Raising a lower bound with T1 and T2 operators, a few at a time: the π and unpaired electrons of the triplet CC=N[SiH] with its C2–N–Si–H9 dihedral at 150°

The triplet C₂H₅NSi (SMILES CC=N[SiH], with its heavy atoms numbered from the left), turned about its N–Si bond so that the dihedral C2–N–Si–H9 is 150° (from 180°). Bond lengths in Å: C2–N 1.29. We keep 4 electrons in 4 localized ROHF/cc-pVDZ orbitals of the triplet, and freeze the other 34. Filled in the mean field: 1 = π(C2–N). Half filled: 2 = sp(Si), 3 = p(Si). Empty: 4 = π*(C2–N).

Let a_p and b_p remove an up and a down electron from orbital p, and E_pq = a_p†a_q + b_p†b_q. Then H = Σ h_pq E_pq + ½ Σ (pq|rs) (E_pq E_rs − δ_qr E_ps) is defined by these rounded integrals, with h_pq = h_qp and (pq|rs) = (qp|rs) = (rs|pq). Any others are set to zero. That can drop small repulsion integrals, apart from their mean field, which we add to h. With that and the rounding, this H is only a model of the active space. Energies are in millihartree.
h11 = −1411, h22 = −1123, h33 = −1006, h44 = −990, h12 = 7, h13 = −19, h14 = 134, h23 = −10, h24 = −7, h34 = 26
(11|11) = 487, (11|22) = 233, (11|33) = 243, (11|44) = 474, (22|22) = 403, (22|33) = 323, (22|44) = 220, (33|33) = 333, (33|44) = 233, (44|44) = 513
(12|12) = 6, (13|13) = 18, (14|14) = 135, (23|23) = 44, (24|24) = 7, (34|34) = 25
(11|12) = 18, (11|13) = −29, (11|14) = −70, (11|24) = 9, (11|34) = −35, (22|12) = −16, (22|13) = 24, (22|14) = −32, (22|24) = −16, (22|34) = 32, (33|12) = −9, (33|13) = 24, (33|14) = −22, (33|23) = 6, (33|24) = −6, (33|34) = 29, (44|12) = 22, (44|13) = −43, (44|14) = −19, (44|24) = 16, (44|34) = −54
(12|13) = −7, (12|14) = 4, (12|23) = 5, (12|24) = 3, (12|34) = −8, (13|14) = −21, (13|23) = −3, (13|24) = −7, (13|34) = 18, (14|23) = −5, (14|24) = 13, (14|34) = −29, (23|24) = 10, (24|34) = −8

E₀ is the lowest energy of this finite-basis H for 4 electrons with total spin 1. ⟨H⟩ is linear in the moments γ_pq = ⟨E_pq⟩ and Γ(pq|rs) = ⟨E_pq E_rs⟩ − δ_qr γ_ps, the spin-free one- and two-electron reduced density matrices (RDMs). As H is real, we can take the state to be real, with γ_pq = γ_qp and Γ(pq|rs) = Γ(rs|pq) = Γ(qp|sr). Minimizing ⟨H⟩ over all values of the moments that meet a chosen set of necessary conditions is a semidefinite program, and gives a lower bound (the variational 2-RDM method, or bootstrap).

Our operators are the excitations E_pq, the triplet excitations M_pq = √6 b_p†a_q, the singlet pairs S_pq = b_q a_p + b_p a_q, the triplet pairs T_pq = √6 a_q a_p, the hole pairs S† and T†, and c_p = √2 a_p and c†. The square roots only clear fractions. Averaging a state over all directions of its spin leaves γ and Γ unchanged, so we always do so, for trial states too. Then γ and Γ determine the averages of our operators' products, through ⟨a_p†a_q⟩ = γ_pq/2, ⟨a_p†b_r†b_s a_q⟩ = [2Γ(pq|rs) + Γ(ps|rq)]/6 and ⟨a_p†a_r†a_s a_q⟩ = [Γ(pq|rs) − Γ(ps|rq)]/6, and the same with a and b exchanged.

The N-representability conditions that we impose are:
- Sum rules, two for the number of electrons and one for the total spin: Σ γ_pp = 4, Σ_r Γ(pq|rr) = 3γ_pq and Σ Γ(pq|qp) = −4.
- The square O†O has ⟨O†O⟩ ≥ 0 for every real combination O of the operators in a chosen basis, so that their moment matrix ⟨A†B⟩ is positive semidefinite. It has a block for each type of operator, and the constant 1 counts as type E. Complete blocks give the P (S, T), Q (S†, T†) and G (E, M) conditions.

For a cubic operator O, the three-body terms cancel in the anticommutator {O†, O} = O†O + OO†, which we take as its square. So ⟨{O†, O}⟩ ≥ 0 is one more condition on the same moments (Erdahl). Cubic operators in the basis get blocks of their own, with entries ⟨{A†, B}⟩. The blocks Ec and Ma hold the products E_pq c_r (spin 1/2) and M_pq a_r (spin 3/2), and if complete they give the T2 condition. Sc and Ta hold S_pq c_r (spin 1/2) and T_pq a_r (spin 3/2), and give T1. Not all are independent, as S_pq c_r + S_qr c_p + S_rp c_q = 0. As in the T2′ condition, block Ec can also take linear operators L′ and L″, through ⟨(O + L′)†(O + L′) + (O + L″)(O + L″)†⟩ ≥ 0.

This H is small enough to diagonalize, so we do that first. To make a trial state, we take the main kets of the exact lowest state, and optimize and round their amplitudes. This trial state, which we don't normalize, gives an upper bound. In its kets, pq creates the singlet pair a_p†b_q† + a_q†b_p†, pp creates a_p†b_p†, and a lone p creates a_p†.
ψ = 500|11 2 3⟩ − 85|44 2 3⟩ − 27|13 2 4⟩ + 24|44 1 2⟩ − 18|33 2 4⟩ − 16|22 1 4⟩ + 10|44 1 3⟩ + 9|33 1 4⟩ + 8|24 1 3⟩ − 4|11 2 4⟩ − 4|22 3 4⟩
Its energy is U ≈ −3284.618, and its correlation energy, counted from its first ket, is 28. The orbitals hold 1.93, 1.00, 1.00 and 0.07 electrons. By the gap we mean U minus the lower bound, and by a gain or loss a rise or fall of the lower bound. We also use E₀ to judge our progress and decide when to stop.

We start with every linear and quadratic operator in the basis. The bound is then −3286.044.

At each step we look for single operators or small groups that would rule out the current minimizer, and shortlist them, mainly by cheap estimates that use ψ. We try each candidate by solving again, and keep the one that raises the bound most per operator. Those that we show or work through are picked afterwards: the winner, and a sample that favours large gains and violations. Choices are made before rounding, and ties or very near ties are broken arbitrarily. Gains, losses and computed bounds follow from the rounded gaps, so a very small gain or loss shows as zero. Moments, matrix entries, weights and other diagnostics are each rounded from unrounded values, so they can disagree in the last digits, or show as zero when small. Numbers are computed in floating point unless they are called proved. Proved bounds are rounded outwards, and the windows between them come from the printed numbers, as do percentages. By the minimizer we mean the optimal moments, taken near their analytic centre if they aren't unique.

The dual solution is a certificate: it writes ⟨H⟩ as the bound plus nonnegative terms, such as weighted squares. A term's slack is its value in ψ, so the slacks add up to the gap and show where the bound, or ψ, falls short. In a tight certificate, an operator's square can therefore have a large weight only if the operator nearly annihilates ψ. A certificate's split into squares isn't unique, so squares that we quote in different places can come from different splits. If a square averages to −v at the minimizer, forcing it up to zero should raise the bound by about kv²/2, where k is its stiffness. A new operator often gains more than that, since it allows other squares too. One extra solve gives the stiffness of every square: 1/k = gᵀ(∇²Φ)⁻¹g, where g is the gradient of that average with respect to the independent moments, and Φ = −μ Σ log det is the interior-point solver's barrier, summed over the blocks and scalar inequalities, at the central path's point with μ = gap/200.

Step 1. The gap is 1.426. We try 22 candidates, and show 9.
Slack in each block or other part of the certificate, leaving out any that rounds to zero: E 0.54, M 0.40, S 0.30, S† 0.19.
Terms with most slack, taking at most one from each block: the square of E12 + 0.67 E24 + 0.6 E44 − 1.53 + … with weight 10 has 0.48; the square of M14 − 0.18 M41 + 0.15 M44 + 0.13 M11 + … with weight 95 has 0.40; the square of S44 − 0.55 S23 − 0.49 S34 + 0.19 S11 + … with weight 21 has 0.16.
add | lowest eigenvector of the enlarged matrix | eigenvalue −v | eigenvector's square in ψ | k | kv²/2 | gain
E21c4 | E21c4 | −0.043 | 0.013 | 330 | 0.31 | 0.157
E21c4, E24c1 | 0.7 E21c4 − 0.7 E24c1 | −0.086 | 0.016 | 110 | 0.41 | 0.247
E21c4, E24c1, E31c4 | 0.7 E21c4 − 0.7 E24c1 + 0.3 E31c4 | −0.10 | 0.009 | 160 | 0.80 | 0.442
E21c4, E24c1, E34c1 | 0.6 E21c4 − 0.6 E24c1 − 0.4 E34c1 | −0.11 | 0.009 | 220 | 1.3 | 0.512
E24c1, E34c1 | 0.9 E24c1 + 0.5 E34c1 | −0.061 | 0.0037 | 560 | 1.0 | 0.284
S12c4 | S12c4 | −0.044 | 0.012 | 300 | 0.29 | 0.152
S12c4, S13c4, S24c1 | 0.7 S12c4 − 0.7 S24c1 + 0.3 S13c4 | −0.10 | 0.009 | 160 | 0.80 | 0.445
S12c4, S24c1 | 0.7 S12c4 − 0.7 S24c1 | −0.087 | 0.014 | 120 | 0.45 | 0.265
S12c4, S24c1, S34c1 | 0.7 S12c4 − 0.6 S24c1 − 0.4 S34c1 | −0.11 | 0.008 | 220 | 1.3 | 0.515
We keep S12c4, S24c1 and S34c1. Since S12c4 takes an electron from the nearly empty π*(C2–N), and its adjoint puts an electron into the nearly full π(C2–N), both nearly annihilate ψ, and its square averages to only 0.012 there. The new certificate has S12c4 in the square of S12c4 − 0.72 S34c1 − 0.47 S24c1, with weight 4.0, and its cross terms with S12c4 supply 3.7 of the coefficient 6 of Γ(12|21) in ⟨H⟩.

Step 2. The gap is 0.911. We try 31 candidates, and show 8.
Terms with most slack: the square of M14 − 0.18 M41 + 0.14 M44 + 0.09 M11 + … with weight 92 has 0.36; the square of S11† − 0.87 S13† + 0.49 S23† + 0.39 S12† + … with weight 10 has 0.16.
(a) The minimizer has Γ(11|33) = 1.896 (1.929 in ψ). For A = S13c4, B = S11c3 and C = S44c3,
⟨{A†, A}⟩ = 4 − 2γ11 − 2γ33 − 2γ44 + 2Γ(11|33) + Γ(11|44) + 2Γ(13|31) + Γ(33|44) = 0.000
⟨{A†, B}⟩ = 2γ14 − 2Γ(11|14) + 2Γ(13|34) = −0.29, ⟨{B†, B}⟩ = 8 − 8γ11 − 4γ33 + 4Γ(11|11) + 4Γ(11|33) = 3.89
⟨{A†, C}⟩ = 2γ14 − 2Γ(13|34) − 2Γ(14|33) − 2Γ(14|44) = 0.30, ⟨{B†, C}⟩ = 4Γ(14|14) = −1.36, ⟨{C†, C}⟩ = 8 − 4γ33 − 8γ44 + 4Γ(33|44) + 4Γ(44|44) = 4.02
So O = A + 0.06B − 0.05C has ⟨{O†, O}⟩ = −0.033, against 0.0023 in ψ.
Adding S11c3, S13c4 and S44c3 would give the enlarged matrix the lowest eigenvalue −0.045, whose eigenvector's square has stiffness 210, which suggests a gain of 0.21. They gain 0.183, and separately they gain 0.017, 0.010 and 0.015.
(b) The minimizer has Γ(11|24) = 0.027 (0.002 in ψ; coefficient 18 in ⟨H⟩, counting every term with this moment) and γ22 = 1.011 (1.000 in ψ). For A = S24c1 and B = S22c1,
⟨{A†, A}⟩ = 4 − 2γ11 − 2γ22 − 2γ44 + Γ(11|22) + Γ(11|44) + 2Γ(22|44) + 2Γ(24|42) = 0.000
⟨{A†, B}⟩ = −4γ24 + 2Γ(11|24) + 4Γ(22|24) = 0.049, ⟨{B†, B}⟩ = 8 − 4γ11 − 8γ22 + 4Γ(11|22) + 4Γ(22|22) = 0.12
So O = A − 0.4B has ⟨{O†, O}⟩ = −0.020, against 0.0052 in ψ.
Adding S22c1 would give eigenvalue −0.021 and stiffness 110, so we expect 0.024. It gains 0.039.
Gains from other candidates: E12c2 → 0.007; E31c1, E31c4 and E34c4 → 0.050; S22c3 → 0.009; S22c4 → 0.015; S33c4 → 0.024; S44c2 → 0.025.
We keep S11c3, S13c4 and S44c3. The new certificate has S44c3 in the square of S13c4 + 0.44 S24c1 + 0.14 S12c4 − 0.06 S44c3 + …, with weight 12.

Step 3. The gap is 0.728. We try 25 candidates, and show 10.
The minimizer has γ44 = 0.074 (0.069 in ψ) and Γ(11|33) = 1.918 (1.929 in ψ). For A = T13a4 and B = T12a4,
⟨{A†, A}⟩ = 6 − 3γ11 − 3γ33 − 3γ44 + Γ(11|33) + Γ(11|44) − Γ(13|31) − Γ(14|41) + Γ(33|44) − Γ(34|43) = −0.0014
⟨{A†, B}⟩ = −3γ23 + Γ(11|23) − Γ(12|31) + Γ(23|44) − Γ(24|43) = 0.011, ⟨{B†, B}⟩ = 6 − 3γ11 − 3γ22 − 3γ44 + Γ(11|22) + Γ(11|44) − Γ(12|21) − Γ(14|41) + Γ(22|44) − Γ(24|42) = 0.028
So O = A − 0.3B has ⟨{O†, O}⟩ = −0.0055, against 0.00087 in ψ.
Adding T12a4 and T13a4 would give eigenvalue −0.0050 and stiffness 3600, so we expect 0.045. They gain 0.038, and separately they gain 0.000 and 0.003.
Other candidates:
add | eigenvector | −v | in ψ | k | kv²/2 | gain
E12c2, E42c3 | E12c2 + 0.04 E42c3 | −0.0051 | 0.00074 | 390 | 0.005 | 0.005
E23c1 | E23c1 | −0.0049 | 0.0081 | 96 | 0.001 | 0.001
E23c1, E24c3 | E23c1 + 0.06 E24c3 | −0.0084 | 0.0065 | 98 | 0.003 | 0.003
S11c4 | 0.7 S11c4 − 0.5 S13c4 + 0.5 S34c1 − 0.1 S24c1 + … | −0.010 | 0.0025 | 1700 | 0.085 | 0.106
S22c4 | S22c4 + 0.1 S13c4 − 0.06 S34c1 + 0.03 S12c4 + … | −0.017 | 0.0056 | 26 | 0.004 | 0.005
S23c4 | 0.8 S24c1 − 0.5 S23c4 − 0.3 S12c4 + 0.07 S13c4 + … | −0.0011 | 0.0087 | 1500 | 0.001 | 0.002
S33c1 | 0.9 S33c1 + 0.3 S34c1 − 0.3 S13c4 − 0.1 S24c1 + … | −0.021 | 0.0049 | 32 | 0.007 | 0.024
S44c1 | 0.7 S44c1 − 0.5 S34c1 + 0.5 S13c4 + 0.2 S24c1 + … | −0.011 | 0.0040 | 1500 | 0.091 | 0.087
S44c2 | 0.7 S12c4 − 0.5 S24c1 − 0.3 S13c4 − 0.06 S44c2 + … | −0.011 | 0.0062 | 1400 | 0.085 | 0.081
We keep S11c4, which takes three electrons from π(C2–N) and π*(C2–N). Since S11c4 takes an electron from the nearly empty π*(C2–N), and its adjoint puts an electron into the nearly full π(C2–N), both nearly annihilate ψ, and its square averages to only 0.0055 there. The new certificate has S11c4 in the square of S11c4 − 0.32 S13c4 + 0.31 S34c1 − 0.24 S24c1 + …, with weight 15, and its cross terms with S11c4 supply all of the coefficient −58 of Γ(11|13) in ⟨H⟩.

Step 4. The gap is 0.622. We try 24 candidates, and show 9.
Slack by part: E 0.09, M 0.22, S 0.14, S† 0.03, Sc 0.14.
Terms with most slack: the square of M14 − 0.17 M41 + 0.12 M44 − 0.07 M33 + … with weight 89 has 0.22; the square of S13c4 + 0.63 S34c1 − 0.6 S11c4 + 0.54 S24c1 + … with weight 11 has 0.12.
The minimizer has Γ(12|22) = −0.006 (−0.001 in ψ; coefficient −32 in ⟨H⟩) and γ44 = 0.073 (0.069 in ψ). For A = S22c4, B = S12c4 and C = S13c4,
⟨{A†, A}⟩ = 8 − 8γ22 − 4γ44 + 4Γ(22|22) + 4Γ(22|44) = −0.0009
⟨{A†, B}⟩ = −4γ12 + 4Γ(12|22) + 2Γ(12|44) = −0.0027, ⟨{B†, B}⟩ = 4 − 2γ11 − 2γ22 − 2γ44 + 2Γ(11|22) + Γ(11|44) + 2Γ(12|21) + Γ(22|44) = 0.004
⟨{A†, C}⟩ = 4Γ(12|32) = −0.002, ⟨{B†, C}⟩ = −2γ23 + 2Γ(11|23) + 2Γ(12|31) + Γ(23|44) = −0.010, ⟨{C†, C}⟩ = 4 − 2γ11 − 2γ33 − 2γ44 + 2Γ(11|33) + Γ(11|44) + 2Γ(13|31) + Γ(33|44) = 0.03
So O = A + 0.7B + 0.2C has ⟨{O†, O}⟩ = −0.0051, against 0.010 in ψ.
Adding S22c4 would give eigenvalue −0.0049 and stiffness 65, so we expect 0.001. It gains 0.003.
Other candidates:
add | eigenvector | −v | in ψ | k | kv²/2 | gain
E22c1, E24c1, E33c1 | 0.8 E24c1 − 0.4 E22c1 + 0.4 E33c1 | −0.0058 | 0.0048 | 320 | 0.005 | 0.004
S11c2, S22c1, S44c2 | 0.6 S24c1 − 0.6 S12c4 − 0.4 S22c1 − 0.2 S34c1 + … | −0.025 | 0.0015 | 170 | 0.053 | 0.161
S22c1 | 0.8 S24c1 − 0.5 S22c1 − 0.3 S12c4 − 0.1 S34c1 + … | −0.012 | 0.0078 | 98 | 0.007 | 0.027
S33c2 | 0.6 S13c4 + 0.4 S12c4 − 0.4 S33c2 + 0.4 S24c1 + … | −0.0028 | 0.0017 | 290 | 0.001 | 0.005
S33c4 | 0.7 S12c4 + 0.5 S33c4 + 0.3 S11c4 − 0.3 S24c1 + … | −0.013 | 0.0064 | 78 | 0.007 | 0.026
S44c1 | 0.7 S44c1 − 0.6 S34c1 + 0.4 S13c4 + 0.2 S11c4 + … | −0.0083 | 0.0020 | 1500 | 0.052 | 0.079
S44c2 | 0.7 S12c4 − 0.5 S24c1 − 0.3 S13c4 − 0.06 S44c2 + … | −0.011 | 0.0057 | 1400 | 0.085 | 0.093
T12a4, T13a4 | 0.9 T13a4 − 0.3 T12a4 | −0.0019 | 0.00060 | 3200 | 0.006 | 0.005
We keep S44c2, which takes three electrons from sp(Si) and π*(C2–N).

Step 5. The gap is 0.529. We try 22 candidates, and show 6.
The minimizer has γ44 = 0.0725 (0.0695 in ψ) and Γ(13|23) = −0.0029 (−0.0010 in ψ; coefficient −6 in ⟨H⟩). For A = S12c4, B = S33c4, C = S44c2 and D = S44c3,
⟨{A†, A}⟩ = 4 − 2γ11 − 2γ22 − 2γ44 + 2Γ(11|22) + Γ(11|44) + 2Γ(12|21) + Γ(22|44) = 0.0091
⟨{A†, B}⟩ = 4Γ(13|23) = −0.0114, ⟨{B†, B}⟩ = 8 − 8γ33 − 4γ44 + 4Γ(33|33) + 4Γ(33|44) = 0.014
⟨{A†, C}⟩ = 2γ14 − 2Γ(12|24) − 2Γ(14|22) − 2Γ(14|44) = 0.151, ⟨{B†, C}⟩ = −4Γ(23|43) = 0.00, ⟨{C†, C}⟩ = 8 − 4γ22 − 8γ44 + 4Γ(22|44) + 4Γ(44|44) = 3.95
⟨{A†, D}⟩ = −2Γ(13|24) − 2Γ(14|23) = −0.07, ⟨{B†, D}⟩ = 4γ34 − 4Γ(33|34) − 4Γ(34|44) = −0.06, ⟨{C†, D}⟩ = −4γ23 + 4Γ(23|44) = −0.01, ⟨{D†, D}⟩ = 8 − 4γ33 − 8γ44 + 4Γ(33|44) + 4Γ(44|44) = 3.96
So O = A + 0.6B − 0.04C + 0.03D has ⟨{O†, O}⟩ = −0.0081, against 0.0053 in ψ.
Adding S33c4 would give eigenvalue −0.0091 and stiffness 88, so we expect 0.004. It gains 0.021.
Other candidates:
add | eigenvector | −v | in ψ | k | kv²/2 | gain
E22c1, E24c1, E33c1 | 0.7 E24c1 − 0.5 E22c1 + 0.5 E33c1 | −0.0031 | 0.0050 | 410 | 0.002 | 0.002
S22c1 | 0.7 S24c1 − 0.6 S22c1 − 0.3 S12c4 − 0.2 S34c1 + … | −0.014 | 0.0025 | 110 | 0.011 | 0.036
S23c1 | 0.6 S23c1 + 0.6 S24c1 + 0.3 S13c4 − 0.3 S34c1 + … | −0.0022 | 0.0021 | 1200 | 0.003 | 0.006
S44c1 | 0.6 S44c1 − 0.6 S34c1 + 0.4 S13c4 + 0.3 S24c1 + … | −0.0084 | 0.0026 | 1800 | 0.064 | 0.083
T12a4, T13a4 | 0.9 T13a4 − 0.4 T12a4 | −0.0033 | 0.00040 | 6300 | 0.034 | 0.038
We keep S44c1, which takes three electrons from π(C2–N) and π*(C2–N). To see why S44c1 and S11c3 go together, note that S44c1|44 1 2⟩ = −S11c3|11 2 3⟩. These kets have amplitudes 24 and 500 in ψ, so they cancel in S44c1 + 0.048 S11c3. Its square averages to 0.0018 in ψ, against 0.010 for S44c1 alone. The new certificate has S44c1 in the square of S34c1 − 0.8 S44c1 − 0.43 S24c1 − 0.42 S11c4 − 0.07 S11c3 + …, with weight 13, and its cross terms with S44c1 supply −36 of the coefficient −140 of Γ(11|14) in ⟨H⟩.

Step 6. The gap is 0.446. We try 18 candidates, and show 7.
The minimizer has Γ(11|24) = 0.024 (0.002 in ψ; coefficient 18 in ⟨H⟩) and Γ(22|24) = 0.009 (0.003 in ψ; coefficient −32 in ⟨H⟩). For A = S24c1 and B = S22c1,
⟨{A†, A}⟩ = 4 − 2γ11 − 2γ22 − 2γ44 + Γ(11|22) + Γ(11|44) + 2Γ(22|44) + 2Γ(24|42) = 0.004
⟨{A†, B}⟩ = −4γ24 + 2Γ(11|24) + 4Γ(22|24) = 0.029, ⟨{B†, B}⟩ = 8 − 4γ11 − 8γ22 + 4Γ(11|22) + 4Γ(22|22) = 0.012
So O = A − 0.9B has ⟨{O†, O}⟩ = −0.038, against 0.0078 in ψ.
Adding S22c1 would give eigenvalue −0.029 and stiffness 77, so we expect 0.032. It gains 0.062.
Other candidates:
add | eigenvector | −v | in ψ | k | kv²/2 | gain
E22c1, E24c1, E33c1 | 0.8 E24c1 − 0.5 E22c1 + 0.4 E33c1 | −0.012 | 0.0049 | 500 | 0.036 | 0.025
S11c2 | 0.6 S12c4 − 0.5 S44c1 − 0.4 S24c1 + 0.05 S11c2 + … | −0.0070 | 0.0015 | 5900 | 0.14 | 0.100
S33c1 | 0.7 S34c1 − 0.4 S13c4 − 0.4 S33c1 − 0.2 S12c4 + … | −0.0019 | 0.0021 | 890 | 0.002 | 0.009
S33c2 | 0.8 S13c4 + 0.3 S24c1 + 0.3 S12c4 − 0.3 S33c2 + … | −0.00090 | 0.0010 | 560 | <0.001 | 0.001
S33c4 | 0.7 S12c4 + 0.6 S33c4 − 0.3 S24c1 + 0.1 S13c4 + … | −0.019 | 0.0034 | 76 | 0.014 | 0.033
T12a4, T13a4 | 0.9 T13a4 − 0.4 T12a4 | −0.0013 | 0.00041 | 6400 | 0.005 | 0.006
We keep S11c2, which takes three electrons from π(C2–N) and sp(Si). The new certificate has S11c2 in the square of S44c1 − 0.48 S34c1 + 0.28 S24c1 − 0.04 S11c2 + …, with weight 30, and its cross terms with S11c2 supply 8.8 of the coefficient 26 of Γ(14|24) in ⟨H⟩.

Step 7. The gap is 0.346. We try 22 candidates, and show 10.
Slack by part: E 0.072, M 0.162, S 0.045, S† 0.025, Sc 0.042.
Terms with most slack: the square of M14 − 0.17 M41 − 0.06 M33 − 0.05 M11 + … with weight 87 has 0.16; the square of E23 − 0.34 E11 − 0.31 E44 + 0.66 + … with weight 34 has 0.044.
(a) The minimizer has Γ(23|42) = 0.015 (0.009 in ψ; coefficient 20 in ⟨H⟩) and Γ(11|24) = 0.017 (0.002 in ψ; coefficient 18 in ⟨H⟩). For A = S12c4, B = S23c1, C = S34c1 and D = S11c2,
⟨{A†, A}⟩ = 4 − 2γ11 − 2γ22 − 2γ44 + 2Γ(11|22) + Γ(11|44) + 2Γ(12|21) + Γ(22|44) = 0.01050
⟨{A†, B}⟩ = γ34 + Γ(13|41) − Γ(22|34) − Γ(23|42) = −0.00471, ⟨{B†, B}⟩ = 4 − 2γ11 − 2γ22 − 2γ33 + Γ(11|22) + Γ(11|33) + 2Γ(22|33) + 2Γ(23|32) = 0.0034
⟨{A†, C}⟩ = γ23 − Γ(11|23) − Γ(12|31) − Γ(23|44) − Γ(24|43) = 0.0095, ⟨{B†, C}⟩ = −2γ24 + Γ(11|24) + 2Γ(23|34) + 2Γ(24|33) = −0.0021, ⟨{C†, C}⟩ = 4 − 2γ11 − 2γ33 − 2γ44 + Γ(11|33) + Γ(11|44) + 2Γ(33|44) + 2Γ(34|43) = 0.0161
⟨{A†, D}⟩ = 2γ14 − 2Γ(11|14) + 2Γ(12|24) = −0.142, ⟨{B†, D}⟩ = 2γ13 − 2Γ(11|13) − 2Γ(12|23) − 2Γ(13|22) = 0.018, ⟨{C†, D}⟩ = −2Γ(13|24) − 2Γ(14|23) = −0.069, ⟨{D†, D}⟩ = 8 − 8γ11 − 4γ22 + 4Γ(11|11) + 4Γ(11|22) = 3.96
So O = A + 0.9B − 0.4C + 0.03D has ⟨{O†, O}⟩ = −0.0011, against 0.0050 in ψ.
Adding S23c1 would give eigenvalue −0.0013 and stiffness 1700, so we expect 0.001. It gains 0.007.
(b) The minimizer has Γ(11|24) = 0.017 (0.002 in ψ; coefficient 18 in ⟨H⟩) and Γ(22|24) = 0.009 (0.003 in ψ; coefficient −32 in ⟨H⟩). For A = S24c1 and B = S22c1,
⟨{A†, A}⟩ = 4 − 2γ11 − 2γ22 − 2γ44 + Γ(11|22) + Γ(11|44) + 2Γ(22|44) + 2Γ(24|42) = 0.004
⟨{A†, B}⟩ = −4γ24 + 2Γ(11|24) + 4Γ(22|24) = 0.025, ⟨{B†, B}⟩ = 8 − 4γ11 − 8γ22 + 4Γ(11|22) + 4Γ(22|22) = 0.014
So O = A − 0.8B has ⟨{O†, O}⟩ = −0.027, against 0.0070 in ψ.
Adding S22c1 would give eigenvalue −0.023 and stiffness 79, so we expect 0.021. It gains 0.044.
(c) The minimizer has γ44 = 0.0720 (0.0695 in ψ) and Γ(13|31) = −0.951 (−0.956 in ψ; coefficient 18 in ⟨H⟩). For A = T13a4 and B = T12a4,
⟨{A†, A}⟩ = 6 − 3γ11 − 3γ33 − 3γ44 + Γ(11|33) + Γ(11|44) − Γ(13|31) − Γ(14|41) + Γ(33|44) − Γ(34|43) = 0.0038
⟨{A†, B}⟩ = −3γ23 + Γ(11|23) − Γ(12|31) + Γ(23|44) − Γ(24|43) = 0.0115, ⟨{B†, B}⟩ = 6 − 3γ11 − 3γ22 − 3γ44 + Γ(11|22) + Γ(11|44) − Γ(12|21) − Γ(14|41) + Γ(22|44) − Γ(24|42) = 0.026
So O = A − 0.4B has ⟨{O†, O}⟩ = −0.0012, against 0.00050 in ψ.
Adding T12a4 and T13a4 would give eigenvalue −0.0011 and stiffness 11000, so we expect 0.007. They gain 0.007, though neither helps alone.
Gains from other candidates: E22c1, E24c1 and E33c1 → 0.020; E24c1, E32c1 and E34c1 → 0.002; S22c3 → 0.001; S22c4 → 0.003; S23c4 → 0.004; S33c2 and S33c4 → 0.032; S33c4 → 0.020.
We keep S22c1, which takes three electrons from π(C2–N) and sp(Si). The new certificate has S22c1 in the square of S44c1 + 0.92 S24c1 − 0.76 S11c4 − 0.64 S12c4 − 0.24 S22c1 + …, with weight 5.0, and its cross terms with S22c1 supply −12 of the coefficient −32 of Γ(22|24) in ⟨H⟩.

Step 8. The gap is 0.302. We try 23 candidates, and show 8.
(a) The minimizer has Γ(22|44) = 0.0666 (0.0695 in ψ) and γ44 = 0.0717 (0.0695 in ψ). For A = S22c4,
⟨{A†, A}⟩ = 8 − 8γ22 − 4γ44 + 4Γ(22|22) + 4Γ(22|44) = −0.018
So O = A has ⟨{O†, O}⟩ = −0.018, against 0.0054 in ψ.
Adding S22c4 would give eigenvalue −0.020 and stiffness 41, so we expect 0.008. It gains 0.019.
(b) For A = E12c2,
⟨{A†, A}⟩ = γ11 − Γ(11|22) + Γ(22|22) = −0.0039
So O = A has ⟨{O†, O}⟩ = −0.0039, against 0.0018 in ψ.
Adding E12c2 would give eigenvalue −0.0039 and stiffness 540, so we expect 0.004. It gains 0.004.
(c) The minimizer has Γ(11|33) = 1.919 (1.929 in ψ). For A = S33c1,
⟨{A†, A}⟩ = 8 − 4γ11 − 8γ33 + 4Γ(11|33) + 4Γ(33|33) = −0.011
So O = A has ⟨{O†, O}⟩ = −0.011, against 0.014 in ψ.
Adding S33c1 would give eigenvalue −0.021 and stiffness 38, so we expect 0.008. It gains 0.018.
Gains from other candidates: E23c1 → 0.001; E23c1 and E24c3 → 0.005; E31c2 and E32c4 → 0.002; S23c1 → 0.008; T12a4 and T13a4 → 0.020.
We keep S22c4, which takes three electrons from sp(Si) and π*(C2–N).

Step 9. The gap is 0.283. We try 15 candidates, and show 8.
(a) The minimizer has Γ(12|43) = 0.005 (0.001 in ψ; coefficient −16 in ⟨H⟩). For A = S22c3 and B = S12c4,
⟨{A†, A}⟩ = 8 − 8γ22 − 4γ33 + 4Γ(22|22) + 4Γ(22|33) = 0.0033
⟨{A†, B}⟩ = 2Γ(12|43) = 0.0107, ⟨{B†, B}⟩ = 4 − 2γ11 − 2γ22 − 2γ44 + 2Γ(11|22) + Γ(11|44) + 2Γ(12|21) + Γ(22|44) = 0.011
So O = A − 0.7B has ⟨{O†, O}⟩ = −0.0063, against 0.0057 in ψ.
Adding S22c3 would give eigenvalue −0.012 and stiffness 100, so we expect 0.007. It gains 0.008.
(b) The minimizer has γ44 = 0.0717 (0.0695 in ψ). For A = S22c4 and B = S13c2,
⟨{A†, A}⟩ = 8 − 8γ22 − 4γ44 + 4Γ(22|22) + 4Γ(22|44) = 0.0023
⟨{A†, B}⟩ = −2Γ(12|34) − 2Γ(14|32) = −0.076, ⟨{B†, B}⟩ = 4 − 2γ11 − 2γ22 − 2γ33 + Γ(11|22) + 2Γ(11|33) + 2Γ(13|31) + Γ(22|33) = 1.02
So O = A + 0.07B has ⟨{O†, O}⟩ = −0.0033, against 0.0010 in ψ.
Adding S13c2 would give eigenvalue −0.0039 and stiffness 530, so we expect 0.004. It gains 0.012.
(c) The minimizer has γ44 = 0.0717 (0.0695 in ψ) and Γ(13|23) = −0.0029 (−0.0010 in ψ; coefficient −6 in ⟨H⟩). For A = S12c4, B = S33c4, C = S22c4 and D = S44c2,
⟨{A†, A}⟩ = 4 − 2γ11 − 2γ22 − 2γ44 + 2Γ(11|22) + Γ(11|44) + 2Γ(12|21) + Γ(22|44) = 0.0108
⟨{A†, B}⟩ = 4Γ(13|23) = −0.0114, ⟨{B†, B}⟩ = 8 − 8γ33 − 4γ44 + 4Γ(33|33) + 4Γ(33|44) = 0.015
⟨{A†, C}⟩ = −4γ12 + 4Γ(12|22) + 2Γ(12|44) = −0.0008, ⟨{B†, C}⟩ = 4Γ(23|23) = −0.0046, ⟨{C†, C}⟩ = 8 − 8γ22 − 4γ44 + 4Γ(22|22) + 4Γ(22|44) = 0.002
⟨{A†, D}⟩ = 2γ14 − 2Γ(12|24) − 2Γ(14|22) − 2Γ(14|44) = 0.148, ⟨{B†, D}⟩ = −4Γ(23|43) = 0.00, ⟨{C†, D}⟩ = 4γ24 − 4Γ(22|24) − 4Γ(24|44) = 0.01, ⟨{D†, D}⟩ = 8 − 4γ22 − 8γ44 + 4Γ(22|44) + 4Γ(44|44) = 3.95
So O = A + 0.8B + 0.7C − 0.04D has ⟨{O†, O}⟩ = −0.0092, against 0.0038 in ψ.
Adding S33c4 would give eigenvalue −0.0075 and stiffness 130, so we expect 0.004. It gains 0.011.
Gains from other candidates: S12c3 → 0.010; S23c1 → 0.010; S23c4 → 0.008; S33c2 → 0.009; T12a4 and T13a4 → 0.021.
We keep S13c2, which takes three electrons from π(C2–N), sp(Si) and p(Si).

Step 10. The gap is 0.271. We try 12 candidates, and show 8.
(a) The minimizer has γ44 = 0.0715 (0.0695 in ψ) and Γ(13|31) = −0.952 (−0.956 in ψ; coefficient 18 in ⟨H⟩). For A = T13a4 and B = T12a4,
⟨{A†, A}⟩ = 6 − 3γ11 − 3γ33 − 3γ44 + Γ(11|33) + Γ(11|44) − Γ(13|31) − Γ(14|41) + Γ(33|44) − Γ(34|43) = 0.0031
⟨{A†, B}⟩ = −3γ23 + Γ(11|23) − Γ(12|31) + Γ(23|44) − Γ(24|43) = 0.0115, ⟨{B†, B}⟩ = 6 − 3γ11 − 3γ22 − 3γ44 + Γ(11|22) + Γ(11|44) − Γ(12|21) − Γ(14|41) + Γ(22|44) − Γ(24|42) = 0.025
So O = A − 0.4B has ⟨{O†, O}⟩ = −0.0021, against 0.00050 in ψ.
Adding T12a4 and T13a4 would give eigenvalue −0.0019 and stiffness 11000, so we expect 0.020. They gain 0.019, though neither helps alone.
(b) The minimizer has γ44 = 0.0715 (0.0695 in ψ) and Γ(13|34) = −0.133 (−0.115 in ψ; coefficient 36 in ⟨H⟩). For A = S23c4, B = S13c2 and C = S11c2,
⟨{A†, A}⟩ = 4 − 2γ22 − 2γ33 − 2γ44 + 2Γ(22|33) + Γ(22|44) + 2Γ(23|32) + Γ(33|44) = 0.0029
⟨{A†, B}⟩ = γ14 + Γ(12|24) − Γ(13|34) − Γ(14|33) = 0.066, ⟨{B†, B}⟩ = 4 − 2γ11 − 2γ22 − 2γ33 + Γ(11|22) + 2Γ(11|33) + 2Γ(13|31) + Γ(22|33) = 1.02
⟨{A†, C}⟩ = −2Γ(13|14) = −0.062, ⟨{B†, C}⟩ = −4γ13 + 4Γ(11|13) + 2Γ(13|22) = −0.02, ⟨{C†, C}⟩ = 8 − 8γ11 − 4γ22 + 4Γ(11|11) + 4Γ(11|22) = 3.95
So O = A − 0.06B + 0.02C has ⟨{O†, O}⟩ = −0.0022, against 0.0017 in ψ.
Adding S23c4 would give eigenvalue −0.0040 and stiffness 1300, so we expect 0.010. It gains 0.037.
Gains from other candidates: S12c3 → 0.007; S22c3 → 0.007; S24c3 → 0.004; S33c1 → 0.003; S33c2 → 0.005; S33c4 → 0.012.
We keep S23c4, which takes three electrons from sp(Si), p(Si) and π*(C2–N). Note that S23c4|13 2 4⟩ = −S13c2|11 2 3⟩ and S23c4|24 1 3⟩ = −S13c2|11 2 3⟩. In ψ, |13 2 4⟩, |24 1 3⟩ and |11 2 3⟩ have amplitudes −27, 8 and 500, so they cancel in S23c4 − 0.038 S13c2. Its square averages to 0.0024 in ψ, against 0.0041 for S23c4 alone. The new certificate has S23c4 in the square of S23c4 + 0.66 S24c1 + 0.45 S12c4 − 0.06 S13c2 + …, with weight 15, and its cross terms with S23c4 supply 7.6 of the coefficient 48 of Γ(13|22) in ⟨H⟩.

Step 11. The gap is 0.234. We try 10 candidates, and show 8.
Slack by part: E 0.005, M 0.127, S 0.033, S† 0.021, Sc 0.048.
add | eigenvector | −v | in ψ | k | kv²/2 | gain
S12c3 | 0.6 S24c1 − 0.5 S12c3 − 0.5 S13c2 − 0.3 S12c4 + … | −0.0036 | 0.00079 | 8500 | 0.055 | 0.036
S22c3 | 0.7 S22c3 − 0.6 S12c4 + 0.4 S24c1 + 0.2 S23c4 + … | −0.0073 | 0.00093 | 250 | 0.007 | 0.017
S23c1 | 0.7 S24c1 + 0.6 S23c1 − 0.3 S12c4 − 0.2 S22c1 + … | −0.0047 | 0.0011 | 5000 | 0.055 | 0.036
S24c3 | 0.9 S22c1 − 0.2 S12c4 − 0.2 S24c1 − 0.06 S24c3 + … | −0.0025 | 0.0023 | 4300 | 0.013 | 0.021
S33c1 | 0.5 S34c1 − 0.4 S33c1 − 0.4 S22c1 + 0.4 S24c1 + … | −0.0012 | 0.00091 | 890 | 0.001 | 0.002
S33c2 | 0.5 S33c2 + 0.5 S23c4 − 0.5 S34c1 + 0.4 S13c4 + … | −0.0069 | 0.0019 | 360 | 0.009 | 0.043
S33c4 | 0.8 S33c4 + 0.5 S23c4 + 0.4 S12c4 − 0.1 S22c4 + … | −0.0076 | 0.0028 | 490 | 0.014 | 0.058
T12a4, T13a4 | 0.9 T13a4 − 0.4 T12a4 | −0.0017 | 0.00039 | 15000 | 0.022 | 0.020
We keep S33c4, which takes three electrons from p(Si) and π*(C2–N). The new certificate has S33c4 in the square of S23c4 + 0.98 S24c1 + 0.78 S33c4 − 0.15 S13c2 + …, with weight 11, and its cross terms with S33c4 supply −4.8 of the coefficient −14 of Γ(13|24) in ⟨H⟩.

Step 12. The gap is 0.176. We try 13 candidates, and show 7.
Terms with most slack: the square of S24c1 + 0.83 S23c4 + 0.47 S34c1 − 0.41 S22c4 + … with weight 21 has 0.133.
add | eigenvector | −v | in ψ | k | kv²/2 | gain
E23c1, E24c1, E34c1 | 0.8 E24c1 + 0.5 E23c1 + 0.4 E34c1 | −0.00035 | 0.0035 | 2900 | <0.001 | 0.001
S12c3 | 0.5 S24c1 − 0.5 S13c2 − 0.5 S12c3 − 0.4 S12c4 + … | −0.0023 | 0.0010 | 4900 | 0.013 | 0.019
S22c3 | 0.7 S22c3 − 0.5 S12c4 + 0.4 S24c1 + 0.3 S23c4 + … | −0.0063 | 0.00086 | 420 | 0.008 | 0.022
S23c1 | 0.6 S23c1 + 0.6 S24c1 − 0.3 S12c4 + 0.3 S34c1 + … | −0.0031 | 0.0011 | 2700 | 0.013 | 0.019
S24c3 | 0.8 S22c1 − 0.4 S12c4 − 0.3 S13c4 − 0.04 S24c3 + … | −0.00066 | 0.0011 | 14000 | 0.003 | 0.009
S33c2 | 0.5 S33c2 + 0.4 S23c4 − 0.4 S34c1 − 0.4 S22c4 + … | −0.0052 | 0.00067 | 880 | 0.012 | 0.025
T12a4, T13a4 | 0.9 T13a4 − 0.4 T12a4 | −0.0013 | 0.00043 | 79000 | 0.067 | 0.039
We keep S33c2, which takes three electrons from sp(Si) and p(Si).

Step 13. The gap is 0.151. We try 7 candidates, and show 5.
The minimizer has γ44 = 0.0702 (0.0695 in ψ). For A = T13a4 and B = T12a4,
⟨{A†, A}⟩ = 6 − 3γ11 − 3γ33 − 3γ44 + Γ(11|33) + Γ(11|44) − Γ(13|31) − Γ(14|41) + Γ(33|44) − Γ(34|43) = 0.0031
⟨{A†, B}⟩ = −3γ23 + Γ(11|23) − Γ(12|31) + Γ(23|44) − Γ(24|43) = 0.0104, ⟨{B†, B}⟩ = 6 − 3γ11 − 3γ22 − 3γ44 + Γ(11|22) + Γ(11|44) − Γ(12|21) − Γ(14|41) + Γ(22|44) − Γ(24|42) = 0.023
So O = A − 0.4B has ⟨{O†, O}⟩ = −0.0015, against 0.00050 in ψ.
Adding T12a4 and T13a4 would give eigenvalue −0.0014 and stiffness 120000, so we expect 0.12. They gain 0.051, though neither helps alone.
Gains from other candidates: S22c3 → 0.002; S23c1 → 0.002; S24c3 → 0.009; S34c2 → 0.009.
We keep T12a4 and T13a4. The new certificate has T12a4 in the square of T13a4 − 0.45 T12a4, with weight 38.

With 18 operators added, the bound is −3284.718 and the gap is 0.100. We stop here, because little is left to gain in this way.

To judge what completing one block would gain, we can add up kv²/2 over the negative eigenvectors that it would have at the last minimizer:
block | lowest eigenvalue | Σ kv²/2 | gain
Ec | −0.0031 | 0.15 | 0.082
Ma | −0.0011 | 0.085 | 0.036
Sc | −0.0034 | 0.030 | 0.026
Ta | −0.000054 | 0.001 | 0.002
Completing every cubic block would leave a gap of 0.018.

To see which of the first 12 choices still matter, we take each out of the final basis in turn:
operators | gain when added | loss if removed now
S12c4, S24c1, S34c1 | 0.515 | 0.794
S11c3, S13c4, S44c3 | 0.183 | 0.542
S11c4 | 0.106 | 0.043
S44c2 | 0.093 | 0.137
S44c1 | 0.083 | 0.091
S11c2 | 0.100 | 0.056
S22c1 | 0.044 | 0.011
S22c4 | 0.019 | 0.091
S13c2 | 0.012 | 0.117
S23c4 | 0.037 | 0.124
S33c4 | 0.058 | 0.068
S33c2 | 0.025 | 0.037

A cheaper search takes the candidate with the highest score per operator at each step, without trying the others. Let −v be the lowest eigenvalue that the candidate's block would have at the minimizer, and s the average in ψ of that eigenvector's square. To offset the factors √6, we divide the violations in blocks Ma and Ta by 1.5 before comparing them. From the same start, each score picks up to 13 operators, and stops sooner if it finds no candidate that fits. These are its picks, and the gap after each:
By the violation v: S12c4 → 1.274; S24c1 → 1.161; S34c1 → 0.911; S22c1 → 0.872; S22c4 → 0.865; S13c4 → 0.800; S11c3 → 0.756; S44c3 → 0.685; S44c1 → 0.548; S44c2 → 0.478; S11c4 → 0.349; S22c3 → 0.341; S11c2 → 0.275.
By the relative violation v/(v + s): S24c1 → 1.311; S34c1 → 1.135; S14c2 → 0.911; S22c1 → 0.872; S14c3 → 0.843; S22c4 → 0.800; S23c4 → 0.775; S22c3 → 0.754; S12c3 → 0.732; S33c2 → 0.704; S44c2 → 0.671; S13c2 → 0.600; S44c1 → 0.567.
By their product v²/(v + s): S12c4 and S24c1 → 1.161; S34c1 → 0.911; S22c1 → 0.872; S11c3, S13c4 and S44c3 → 0.712; S33c1 → 0.662; S23c1 → 0.640; S33c4 → 0.596; S44c1 → 0.499; S44c2 → 0.395; S24c3 → 0.303.
By the estimate kv²/2, capped at gap × v/(v + s): S24c1 and S34c1 → 1.135; S14c2 → 0.911; S11c3, S13c4 and S44c3 → 0.728; S44c2 → 0.647; S11c4 → 0.529; S44c1 → 0.446; S11c2 → 0.346; S22c1 → 0.302; T12a4 and T13a4 → 0.282.
The search above left 0.271 after 13 operators.

The sum-of-squares certificate for the conditions that we chose, rounded to rational numbers and verified in exact arithmetic, proves E₀ ≥ −3284.719. These are some of its main squares:
weight | operator | slack
105 | E14 + 0.17 E41 − 0.06 E11 + 0.07 + … | 0.001
81 | S44 + 0.17 S11 − 0.1 S13 + 0.09 S33 + … | 0.001
69 | S11† − 0.42 S14† + 0.16 S44† − 0.12 S22† + … | 0.002
27 | S44c1 − 0.64 S34c1 − 0.3 S11c4 − 0.26 S22c4 + … | 0.005
26 | S23c4 + 0.3 S24c1 − 0.25 S34c1 − 0.18 S22c4 + … | 0.020
18 | S13c4 − 0.81 S34c1 − 0.35 S11c4 − 0.34 S12c4 + … | 0.003
Note that S11†|44 2 3⟩ = S44†|11 2 3⟩. These kets have amplitudes −85 and 500 in ψ, so they cancel in S11† + 0.17 S44†. Its square averages to 0.0052 in ψ, against 0.12 for S11† alone.

With the trial state, we have proved −3284.719 ≤ E₀ ≤ −3284.618, a window of 0.101, or 0.36% of ψ's correlation energy. Our earlier diagonalization gave E₀ ≈ −3284.637, so the lower bound is off by 0.082 and the upper by 0.019.